Extinction rate of a population with double branching, gap filling and erosion

Each site of an infinite chain is empty (0) or holds a particle (1). Strings of adjacent sites change as follows:
1 → 0 at rate 1
010 → 111 at rate 2
101 → 111 at rate 0.25
10 → 00 and 01 → 00 at rate 0.5 each
Bound the gap α above the empty state: the supremum of the rates at which the mean particle number decays exponentially from every finite start.

Bounds are rounded outwards (lower ones down, upper ones up). The percentage width comes from the printed bounds.

Let [w] count the occurrences of a pattern w, with * for any site, and let a prime denote the expected rate of change. Empty sites can be eliminated, as in [10] = [1] − [11]. Then
[1]′ = 2[1] − 7[11] + 0.25[1*1] + 3.75[111]
[11]′ = 4[1] − 11[11] + 4.5[1*1] + 0.5[111] − 2[1*11] − 2[11*1] + 4[1111]
[111]′ = 2[1] − 4[11] + 4.25[1*1] − 6.25[111] + 0.25[1*11] + 0.25[11*1] + 0.5[1111] − 4[11*11] + 4[11111]

Lower bounds. These equations need not close. It is enough to find a combination F, at least a multiple of the particle number, with F′ ≤ −γF in every finite configuration; then α ≥ γ.
- F = [1] has F′ = 2[1] − 7[11] + 0.25[1*1] + 3.75[111]. On the configurations 1, 11, 101, 111, 1001, 1011, 1101, 1111, −F′/F is −2.00, 1.50, −2.13, 1.33, −2.00, 0.25, 0.25, 1.25. In general −F′ + 2.25F = 3.25[11] + 0.25[001] + 4[011] ≥ 0, which does not show decay.
- F = 2[1] − [11] = [1] + [01] has F′ = −3[11] − 4[1*1] + 7[111] + 2[1*11] + 2[11*1] − 4[1111]. On the configurations 1, 11, 101, 111, 1001, 1011, 1101, 1111, −F′/F is 0, 1.00, 1.00, 0.75, 0, 1.00, 1.00, 0.60. In general −F′ = [011] + 2[101] + 2[0011] + 2[0101] ≥ 0, which does not show decay.
- F = 50[1] − 38[11] + 13[111] = 25[1] + 12[01] + 13[010] has F′ = −26[1] + 16[11] − 103.25[1*1] + 87.25[111] + 79.25[1*11] + 79.25[11*1] − 145.5[1111] − 52[11*11] + 52[11111]. On the configurations 1, 11, 101, 111, 1001, 1011, 1101, 1111, −F′/F is 0.52, 0.58, 1.55, 0.71, 0.52, 0.77, 0.77, 0.67. In general −F′ − 0.52F = 0.51[101] + 3.76[0011] + 27.25[0101] + 13[0111] + 23.49[1010] + 52[01010] ≥ 0, so α ≥ 0.52.

Upper bounds. Ending the process once its particles span more than 3 sites only speeds the decay. The shapes 1, 11, 101, 111 then have the generator G = [[−4,0,0,2], [3,−3,0,0], [4,0,−8.25,0.25], [0,3,1,−4]]. The vector f = (36, 51, 21, 56) has −Gf = (32, 45, 15.25, 50) ≤ 0.893f, so α ≤ 0.893. Widths 2, 4, 6, 9, 12 with f optimized give 3.00, 0.722, 0.6750, 0.66744, 0.666999 (the last in 4 s).

An F with F′ ≥ −γF likewise gives α ≤ γ. Linear programs over the patterns up to each length, verified in integers, give:
length | α ≥ | α ≤ | seconds
1 | fails (≈ −2.3) | 1.50 | 0.2
2 | none | 1.13 | 0.2
3 | 0.523 | 0.855 | 0.2
4 | 0.639 | 0.745 | 0.3
5 | 0.6636 | 0.692 | 0.4
6 | 0.66648 | 0.6754 | 0.7
8 | 0.666950 | 0.6681 | 14

So 0.666950 ≤ α ≤ 0.666999, a width of 0.0073% of the upper bound. Of the lengths tried, 3 is the first to prove exponential extinction.